Ground-state bootstrap of a tetrahedron of quartic oscillators

On the whole of ℝ⁴, with ħ = 1, H = ½(p_x² + p_y² + p_z² + p_w²) + V and
  V = 0.5(x² + y² + z² + w²) + 0.25(x⁴ + y⁴ + z⁴ + w⁴) + 0.1[(x − w)⁴ + (x − z)⁴ + (y − z)⁴] + (xy + yw + zw).
Bound the ground energy E₀ on both sides.

Bounds, including derived ones, are rounded outwards (lower ones down, upper ones up). Widths, growth factors and percentages come from the printed numbers, and keep two significant digits.

Expanded, V = 0.45x⁴ − 0.4x³z − 0.4x³w + 0.6x²z² + 0.6x²w² − 0.4xz³ − 0.4xw³ + 0.35y⁴ − 0.4y³z + 0.6y²z² − 0.4yz³ + 0.45z⁴ + 0.35w⁴ + 0.5x² + xy + 0.5y² + yw + 0.5z² + zw + 0.5w². The ground state is invariant under (x, y, z, w) → (−x, −y, −z, −w) and (x, y, z, w) → (z, w, x, y). The partial derivatives of V are
  V_x = 1.8x³ − 1.2x²z − 1.2x²w + 1.2xz² + 1.2xw² − 0.4z³ − 0.4w³ + x + y
  V_y = 1.4y³ − 1.2y²z + 1.2yz² − 0.4z³ + x + y + w
  V_z = −0.4x³ + 1.2x²z − 1.2xz² − 0.4y³ + 1.2y²z − 1.2yz² + 1.8z³ + z + w
  V_w = −0.4x³ + 1.2x²w − 1.2xw² + 1.4w³ + y + z + w
Stationarity, ⟨[H, O]⟩ = 0, gives
  O = xp_x: ⟨p_x²⟩ = 1.8⟨x⁴⟩ − 1.2⟨x³z⟩ − 1.2⟨x³w⟩ + 1.2⟨x²z²⟩ + 1.2⟨x²w²⟩ − 0.4⟨xz³⟩ − 0.4⟨xw³⟩ + ⟨x²⟩ + ⟨xy⟩
  O = yp_y: ⟨p_y²⟩ = 1.4⟨y⁴⟩ − 1.2⟨y³z⟩ + 1.2⟨y²z²⟩ − 0.4⟨yz³⟩ + ⟨xy⟩ + ⟨y²⟩ + ⟨yw⟩
  O = xp_y − yp_x: −1.8⟨x³y⟩ + 1.2⟨x²yz⟩ + 1.2⟨x²yw⟩ + 1.4⟨xy³⟩ − 1.2⟨xy²z⟩ − 1.2⟨xyw²⟩ − 0.4⟨xz³⟩ + 0.4⟨yz³⟩ + 0.4⟨yw³⟩ + ⟨x²⟩ + ⟨xw⟩ − ⟨y²⟩ = 0
  O = xp_w − wp_x: −0.4⟨x⁴⟩ − 0.6⟨x³w⟩ + 1.2⟨x²zw⟩ − 1.2⟨xz²w⟩ + 0.2⟨xw³⟩ + 0.4⟨z³w⟩ + 0.4⟨w⁴⟩ + ⟨xy⟩ + ⟨xz⟩ − ⟨yw⟩ = 0
  O = yp_z − zp_y: −0.4⟨x³y⟩ + 1.2⟨x²yz⟩ − 1.2⟨xyz²⟩ − 0.4⟨y⁴⟩ − 0.2⟨y³z⟩ + 0.6⟨yz³⟩ + 0.4⟨z⁴⟩ − ⟨xz⟩ + ⟨yw⟩ − ⟨zw⟩ = 0
  O = zp_w − wp_z: −0.4⟨x³z⟩ + 0.4⟨x³w⟩ + 1.2⟨xz²w⟩ − 1.2⟨xzw²⟩ + 0.4⟨y³w⟩ − 1.2⟨y²zw⟩ + 1.2⟨yz²w⟩ − 1.8⟨z³w⟩ + 1.4⟨zw³⟩ + ⟨yz⟩ + ⟨z²⟩ − ⟨w²⟩ = 0
So E₀ = ⟨ε⟩, with ε = 1.35x⁴ − 1.2x³z − 1.2x³w + 1.8x²z² + 1.8x²w² − 1.2xz³ − 1.2xw³ + 1.05y⁴ − 1.2y³z + 1.8y²z² − 1.2yz³ + 1.35z⁴ + 1.05w⁴ + x² + 2xy + y² + 2yw + z² + 2zw + w².

Every state has ⟨O†O⟩ ≥ 0, and the ground state also has ⟨O†[H, O]⟩ ≥ 0, as O cannot lower its energy. For O = ∂_x + W, with a polynomial W, these are ⟨P⟩ ≥ 0 and ⟨N⟩ ≥ 0, where
  P = xV_x + W² − W_x, N = ½V_xx − 2WV_x + 0.5|∇W|², and likewise in the other variables.

From below:
  O = ∂_x + 1.5x + 0.37y − 0.07z − 0.18w: P₁ = 1.8x⁴ − 1.2x³z − 1.2x³w + 1.2x²z² + 1.2x²w² − 0.4xz³ − 0.4xw³ + 3.25x² + 2.11xy − 0.21xz − 0.54xw + 0.1369y² − 0.0518yz − 0.1332yw + 0.0049z² + 0.0252zw + 0.0324w² − 1.5
  O = ∂_y + 0.37x + 1.3y − 0.18z + 0.45w: P₂ = 1.4y⁴ − 1.2y³z + 1.2y²z² − 0.4yz³ + 0.1369x² + 1.962xy − 0.1332xz + 0.333xw + 2.69y² − 0.468yz + 2.17yw + 0.0324z² − 0.162zw + 0.2025w² − 1.3
  O = ∂_z − 0.07x − 0.18y + 1.5z + 0.37w: P₃ = −0.4x³z + 1.2x²z² − 1.2xz³ − 0.4y³z + 1.2y²z² − 1.2yz³ + 1.8z⁴ + 0.0049x² + 0.0252xy − 0.21xz − 0.0518xw + 0.0324y² − 0.54yz − 0.1332yw + 3.25z² + 2.11zw + 0.1369w² − 1.5
  O = ∂_w − 0.18x + 0.45y + 0.37z + 1.3w: P₄ = −0.4x³w + 1.2x²w² − 1.2xw³ + 1.4w⁴ + 0.0324x² − 0.162xy − 0.1332xz − 0.468xw + 0.2025y² + 0.333yz + 2.17yw + 0.1369z² + 1.962zw + 2.69w² − 1.3
  ε − 0.5P₁ − 0.5P₂ − 0.5P₃ − 0.5P₄ = 0.45x⁴ − 0.4x³z − 0.4x³w + 0.6x²z² + 0.6x²w² − 0.4xz³ − 0.4xw³ + 0.35y⁴ − 0.4y³z + 0.6y²z² − 0.4yz³ + 0.45z⁴ + 0.35w⁴ − 0.7121x² + 0.0324xy + 0.3432xz + 0.3634xw − 0.5309y² + 0.3634yz − 0.0368yw − 0.7121z² + 0.0324zw − 0.5309w² + 2.8
This is 2.22 plus a sum of squares, whose exact Gram matrix has size 11.
Hence E₀ ≥ 2.22.

From above:
  O = ∂_x + 2.2x + 0.05y − 0.01z − 0.06w: N₅ = −7.92x⁴ − 0.18x³y + 5.316x³z + 5.496x³w + 0.12x²yz + 0.12x²yw − 5.304x²z² − 0.168x²zw − 5.424x²w² − 0.12xyz² − 0.12xyw² + 1.784xz³ + 0.144xz²w + 0.024xzw² + 1.904xw³ + 0.04yz³ + 0.04yw³ − 0.008z⁴ − 0.048z³w − 0.008zw³ − 0.048w⁴ − 1.7x² − 4.5xy − 1.18xz − 1.08xw − 0.1y² + 0.02yz + 0.12yw + 0.6z² + 0.6w² + 2.9231
  O = ∂_y + 0.05x + 2.1y − 0.06z + 0.04w: N₆ = −0.14xy³ + 0.12xy²z − 0.12xyz² + 0.04xz³ − 5.88y⁴ + 5.208y³z − 0.112y³w − 5.184y²z² + 0.096y²zw + 1.824yz³ − 0.096yz²w − 0.048z⁴ + 0.032z³w − 0.1x² − 4.3xy + 0.12xz − 0.18xw − 2.1y² − 1.08yz − 4.28yw + 0.6z² + 0.12zw − 0.08w² + 2.70885
  O = ∂_z − 0.01x − 0.06y + 2.2z + 0.05w: N₇ = −0.008x⁴ − 0.048x³y + 1.784x³z + 0.04x³w + 0.144x²yz − 5.304x²z² − 0.12x²zw − 0.008xy³ + 0.024xy²z − 0.168xyz² + 5.316xz³ + 0.12xz²w − 0.048y⁴ + 1.904y³z + 0.04y³w − 5.424y²z² − 0.12y²zw + 5.496yz³ + 0.12yz²w − 7.92z⁴ − 0.18z³w + 0.6x² − 1.18xz + 0.02xw + 0.6y² − 1.08yz + 0.12yw − 1.7z² − 4.5zw − 0.1w² + 2.9231
  O = ∂_w − 0.06x + 0.04y + 0.05z + 2.1w: N₈ = −0.048x⁴ + 0.032x³y + 0.04x³z + 1.824x³w − 0.096x²yw − 0.12x²zw − 5.184x²w² + 0.096xyw² + 0.12xzw² + 5.208xw³ − 0.112yw³ − 0.14zw³ − 5.88w⁴ + 0.6x² + 0.12xy + 0.12xz − 1.08xw − 0.08y² − 0.18yz − 4.28yw − 0.1z² − 4.3zw − 2.1w² + 2.70885
  −ε − 0.22N₅ − 0.24N₆ − 0.22N₇ − 0.24N₈ = 0.40568x⁴ + 0.04248x³y − 0.3716x³z − 0.45568x³w − 0.05808x²yz − 0.00336x²yw + 0.53376x²z² + 0.09216x²zw + 0.63744x²w² + 0.03536xy³ − 0.03408xy²z + 0.09216xyz² + 0.00336xyw² − 0.3716xz³ − 0.05808xz²w − 0.03408xzw² − 0.4688xw³ + 0.37176y⁴ − 0.4688y³z + 0.01808y³w + 0.63744y²z² + 0.00336y²zw − 0.45568yz³ − 0.00336yz²w + 0.01808yw³ + 0.40568z⁴ + 0.04248z³w + 0.03536zw³ + 0.37176w⁴ − 0.878x² − 0.0068xy + 0.4616xz + 0.5356xw − 0.5868y² + 0.5356yz + 0.0016yw − 0.878z² − 0.0068zw − 0.5868w² − 2.586412
This is −3.42 plus a sum of squares, whose exact Gram matrix has size 11.
Hence E₀ ≤ 3.42.

Give weight 1 to x, y, z and w and weight 2 to each momentum. Both conditions, for all O up to a total weight, and stationarity, for products of two such O, form a semidefinite program in the moments. Its least and greatest ⟨H⟩ bound E₀, and its duals are checked exactly. The width between the bounds is relative to the zero-point energy, E₀ − min V ≈ 2.92.

constraints | free moments | lower | upper | width | seconds
⟨V⟩ with position moments only | 25 | −0.2281 | none | — | 0.04
weight 2, without ⟨O†[H, O]⟩ ≥ 0 | 23 | 2.26 | none | — | 0.06
weight 2 (19 operators) | 23 | 2.26 | 3.29 | 0.35 | 0.09
weight 3 (55 operators) | 79 | 2.6864 | 2.731 | 0.015 | 0.7
weight 4 (140 operators) | 209 | 2.689357 | 2.68977 | 1.4×10⁻⁴ | 15

Trial states give E₀ ≤ 2.85 (Hartree product) and E₀ ≤ 2.689377 (15 oscillator states a variable). The bootstrap's upper bound passes the first at weight 3.

With constraints left out at weight 3, each bound's distance from the opposite end of the best interval, [2.689357, 2.689377], grows by the factor in brackets:

restriction | lower | upper
momenta appear in no product | 2.6801 (×3.1) | 3.15 (×11)
no O above weight 2 mixes variables | 2.628 (×21) | 2.81 (×2.9)
⟨O†O⟩ only without momenta | 1.30 (×470) | 3.17 (×12)
⟨O†[H, O]⟩ ≥ 0 only to weight 2, stationarity kept | 2.26 (×140) | 3.29 (×14)
no O of weight 3 acts on y or w | 2.45 (×80) | 3.04 (×8.4)

The same constraints bound other means. The further columns are uncertified.

mean of | certified at weight 3 | a loose optimum at weight 2, without ⟨O†[H, O]⟩ ≥ 0 | Hartree product state
x² | [0.303, 0.315] | 0.38 | 0.28
y² | [0.363, 0.388] | 0.54 | 0.31
xy | [−0.086, −0.070] | −0.16 | 0 within 10⁻⁴
yw | [−0.127, −0.102] | −0.25 | 0 within 10⁻⁴
x⁴ | [0.268, 0.286] | 0.27 | 0.23
p_x² | [0.872, 0.890] | 0.75 | 0.89

The covariance of x and y is in [−0.086, −0.070], so they are anticorrelated. The variance of x is at least 0.303, so the dipole sum rule makes its polarizability at least 4 × 0.303² ≥ 0.367. A Gaussian with variances 0.28, 0.31, 0.28 and 0.31 gives E₀ ≤ 2.854, above the best upper bound by 5.6% of the zero-point energy.